The equation of state of the Hubbard model on the ladder with decorated rungs

Spin-½ electrons move on an infinite one-dimensional lattice with sites A, B and C in each cell. Each cell's bonds, with the far end's cell offset in brackets, are of two types:
  α (legs): A–A(1), C–C(1)
  β (rungs): A–B, B–C
Coordination numbers are 3 for A and C, and 2 for B.

  H = −Σ_bonds t T_ij + Σ_sites U d_i,

with T_ij = Σ_σ (c†_iσ c_jσ + h.c.), n_i = n_i↑ + n_i↓ and d_i = n_i↑ n_i↓. Here t = 1 and U = 4. Let e(n) be the ground-state energy per site at n electrons per site. What do bounds on it prove about the chemical potential, the charge gap at n = 1 and phase separation?

Bounds are rounded outwards (lower ones down, upper ones up), and the lines' intercepts down. Percentages come from the printed numbers.

Lower bounds come from Anderson's argument. In a symmetry-averaged state equivalent terms have equal means, so one cell of H − μ Σ n_i has the same mean as any cluster operator h with the same total coefficient for each type of term. That mean is at least the lowest level of h over all particle numbers. The equivalent sites are A ~ C. The coefficients are optimized on the sites A0 A1 B1 A2, and then on A0 B0 C0 A1 B1 C1 A2 C2, there with T_ij and S_i·S_j allowed on further pairs (S_i the spin at i), in 6 s a point. Sites are named by position, so B1 is site B of cell 1. Upper bounds are from matrix-product states of bond dimension up to 56. The gap between the two is given relative to the energy that the upper bound gains over uncorrelated sites, filled at random so as to minimize just the on-site terms.

At n = 1, with sites numbered from 1 as listed, the coefficients on four sites, at μ = 2, round to
  h = −2(T_12 + T_24)/2 − 2 T_23 + 8 d_2 + 4 d_3 − 4 n_2 − 2 n_3.
With 0, 1, 2, … electrons the lowest levels are about 0.00, −5.50, −8.57, −8.725, −8.725, −8.725, −8.57, −5.50, 0.00. The proved minimum gives e ≥ [−8.7251 + 2 × 3]/3 ≥ −0.909.

The table's other lower bounds, including all those on 8 sites, come from separate certificates that are not shown. Unless stated otherwise, what follows uses the better lower bound in each row. Each certificate holds at every density, as a line of slope μ below e(n).
n | lower bound, 4 sites | lower bound, 8 sites | upper bound | uncorrelated sites | gap | the better bound's line
1/6 | −0.456 | −0.444 | −0.414 | 0 | 7.2% | −0.032 − 2.472n
1/3 | −0.851 | −0.774 | −0.692 | 0 | 12% | −0.246 − 1.586n
1/2 | −1.171 | −0.972 | −0.862 | 0 | 13% | −0.582 − 0.78n
2/3 | −1.216 | −1.038 | −0.920 | 0 | 13% | −0.958 − 0.121n
5/6 | −1.127 | −0.987 | −0.876 | 0 | 13% | −1.605 + 0.741n
1 | −0.909 | −0.782 | −0.710 | 0 | 10% | −2.783 + 2.001n
7/6 | −0.460 | −0.320 | −0.209 | 0.667 | 13% | −4.121 + 3.258n
Exactly, e(0) = 0 and e(2) = 4.

Since e is convex, its slopes on either side of n lie between those of any chords to a lower and a higher density. The best chords give:
  n = 1/6: μ ≥ (−0.444 − 0)/(1/6) ≥ −2.67 and μ ≤ (−0.692 + 0.444)/(1/6) ≤ −1.48
  n = 1/3: μ ≥ (−0.774 + 0.414)/(1/6) ≥ −2.16 and μ ≤ (−0.862 + 0.774)/(1/6) ≤ −0.52
  n = 1/2: μ ≥ (−0.972 + 0.414)/(1/3) ≥ −1.68 and μ ≤ (−0.876 + 0.972)/(1/3) ≤ 0.29
  n = 2/3: μ ≥ (−1.038 + 0.692)/(1/3) ≥ −1.04 and μ ≤ (−0.876 + 1.038)/(1/6) ≤ 0.98
  n = 5/6: μ ≥ (−0.987 + 0.862)/(1/3) ≥ −0.38 and μ ≤ (−0.710 + 0.987)/(1/6) ≤ 1.67
  n = 1: μ ≥ (−0.782 + 0.876)/(1/6) ≥ 0.56 and μ ≤ (−0.209 + 0.782)/(1/6) ≤ 3.44
  n = 7/6: μ ≥ (−0.320 + 0.710)/(1/6) ≥ 2.34 and μ ≤ (4 + 0.320)/(5/6) ≤ 5.19
The charge gap at n = 1, the jump of the slope, is at most 3.44 − 0.56 = 2.88. Chords cannot show that it is positive.

If two densities coexist, e is linear between them. That rules out these pairs, and any that enclose them:
  0 and 1/3: mixed with weights 1/2 and 1/2, they have energy at least −0.387, but e(1/6) ≤ −0.414;
  1/6 and 2/3: mixed with weights 2/3 and 1/3, they have energy at least −0.642, but e(1/3) ≤ −0.692;
  1/3 and 5/6: mixed with weights 2/3 and 1/3, they have energy at least −0.845, but e(1/2) ≤ −0.862;
  1/2 and 1: mixed with weights 1/3 and 2/3, they have energy at least −0.846, but e(5/6) ≤ −0.876;
  5/6 and 7/6: mixed with weights 1/2 and 1/2, they have energy at least −0.654, but e(1) ≤ −0.710;
  1 and 2: mixed with weights 5/6 and 1/6, they have energy at least 0.015, but e(7/6) ≤ −0.209.

At a given μ the density minimizes e − μn. A line a + sn and a trial value Φ of e − μn then require a + (s − μ)n ≤ Φ.
  At μ = −1.5 the state with n = 1/3 reaches −0.192, so n ≥ (−0.192 + 0.032)/(−2.472 + 1.5) ≥ 0.16 and n ≤ (−0.192 + 0.582)/(−0.78 + 1.5) ≤ 0.55.
  At μ = 0 the state with n = 2/3 reaches −0.920, so n ≥ (−0.920 + 0.582)/(−0.78) ≥ 0.43 and n ≤ (−0.920 + 1.605)/0.741 ≤ 0.93.
  At μ = 1 the state with n = 1 reaches −1.710, so n ≥ (−1.710 + 0.958)/(−0.121 − 1) ≥ 0.67 and n ≤ (−1.710 + 4.121)/(3.258 − 1) ≤ 1.07.
  At μ = 2 the state with n = 1 reaches −2.710, so n ≥ (−2.710 + 1.605)/(0.741 − 2) ≥ 0.87 and n ≤ (−2.710 + 4.121)/(3.258 − 2) ≤ 1.13.